Chiral two-photon Rabi model with a Stark term, a Kerr term and a cross-Kerr term: fifth level of a sector

A doublet (σz = ±1, σ₊ = σ₋† = |↑⟩⟨↓|) couples to untruncated oscillators a and b. In units of a's quantum,
H = a†a + 0.5b†b + σz − 0.5σz a†a + 0.02a†²a² + 0.05a†a b†b + 0.1(a²σ₊ + a†²σ₋) + 0.1(b†²σ₊ + b²σ₋).
Enclose the fifth-lowest eigenvalue E among the states that H connects to |0,0,↓⟩ (no quanta in a, none in b).

Bounds are rounded outwards (lower ones down, upper ones up). Gaps and percentage errors come from the printed numbers.

a²σ₊ annihilates |0,0,↓⟩, and b†²σ₊ and a†²σ₋ alternately generate |0,0,↓⟩, |0,2,↑⟩, |2,2,↓⟩, |2,4,↑⟩, |4,4,↓⟩, …. In this chain d(n) = ⟨n|H|n⟩ and β(n) = ⟨n−1|H|n⟩², counting sites from 0.
|2j,2j,↓⟩: d(2j) = 2j + 0.5(2j) − 1 + 0.5(2j) + 0.02(2j)(2j−1) + 0.05(2j)² = 0.28j² + 3.96j − 1, β(2j) = 0.01(2j)(2j−1).
|2j,2j+2,↑⟩: d(2j+1) = 2j + 0.5(2j+2) + 1 − 0.5(2j) + 0.02(2j)(2j−1) + 0.05(2j)(2j+2) = 0.28j² + 2.16j + 2, β(2j+1) = 0.01(2j+2)(2j+1).
Thus d = −1, 2, 3.24, 4.44, 8.04, 7.44, 13.4, 11, … and β = 0, 0.02, 0.02, 0.12, 0.12, 0.3, 0.3, 0.56, ….

For any weight q > 0, a link can lower the energy by at most qψ(n)² + (β/q)ψ(n−1)², by a completed square. So H ≥ diag R, with R(n) = d(n) − q(n) − β(n+1)/q(n+1) and q(0) = 0. For the tail, q(2j) = 0.625(2j) and q(2j+1) = 0.04(2j+2) give
R(2j) = 0.28j² + 3.96j − 1 − 0.625(2j) − 0.25(2j+1) = 0.28j² + 2.21j − 1.25,
R(2j+1) = 0.28j² + 2.16j + 2 − 0.04(2j+2) − 0.016(2j+1) = 0.28j² + 2.048j + 1.904.
Beyond site 7, R(n) ≥ R(8) = 12.07 ≥ x = 7.089, so there the pivots of H − x, eliminated inwards by p(n) = d(n) − x − β(n+1)/p(n+1), are at least q(n). From q(8) = 5, rounding down:
p(7): 3.911 − 0.56/5 → 3.799
p(6): 6.311 − 0.56/3.799 → 6.163
p(5): 0.351 − 0.3/6.163 → 0.302
p(4): 0.951 − 0.3/0.302 → −0.043
p(3): −2.649 + 0.12/0.043 → 0.141
p(2): −3.849 − 0.12/0.141 → −4.701
p(1): −5.089 + 0.02/4.701 → −5.085
p(0): −8.089 + 0.02/5.085 → −8.086
With four negative pivots, Sylvester's law of inertia allows at most four levels below x, so E ≥ 7.089.

Cutting the chain after site 7 can only raise each level (Ritz). At x = 7.091, rounding up:
p(7): 3.909 → 3.909
p(6): 6.309 − 0.56/3.909 → 6.166
p(5): 0.349 − 0.3/6.166 → 0.301
p(4): 0.949 − 0.3/0.301 → −0.047
p(3): −2.651 + 0.12/0.047 → −0.097
p(2): −3.851 + 0.12/0.097 → −2.613
p(1): −5.091 + 0.02/2.613 → −5.083
p(0): −8.091 + 0.02/5.083 → −8.087
Five are negative, so E < 7.091.

Likewise, with more digits and enough sites to converge, for levels 1 to 6:
level | uncoupled | lower | upper
1 | −1 | −1.0067 | −1.0066
2 | 2 | 1.9900 | 1.9901
3 | 3.24 | 3.1615 | 3.1616
4 | 4.44 | 4.5008 | 4.5009
5 | 7.44 | 7.0900 | 7.0901
6 | 8.04 | 8.3723 | 8.3724
Levels 2 and 3 stay at least 1.17 apart.

Levels 4 to 6 have the mean spacing D ≈ 1.94. Each row is a separate certificate, whose pivots keep more digits than the worked ones.
last site kept | lower (pivots) | upper (chain cut there) | gap/D | time
4 | 6.84 | 8.08 | 0.64 | 4 ms
5 | 7.065 | 7.127 | 0.032 | 4 ms
6 | 7.077 | 7.091 | 0.0072 | 3 ms
7 | 7.090045 | 7.090072 | 1.4e-5 | 4 ms
8 | 7.0900587 | 7.0900611 | 1.2e-6 | 4 ms
9 | 7.0900609442 | 7.0900609460 | 9.3e-10 | 5 ms

The uncertified eigenvector's largest weights are 76% on |4,6,↑⟩ and 23% on |4,4,↓⟩, with ⟨a†a⟩ ≈ 4.00, ⟨b†b⟩ ≈ 5.53 and ⟨σz⟩ ≈ 0.528. Second-order perturbation theory about site 5 gives 7.44 − 0.3/0.6 − 0.3/5.96 ≈ 6.890, which is too low by 10% of D.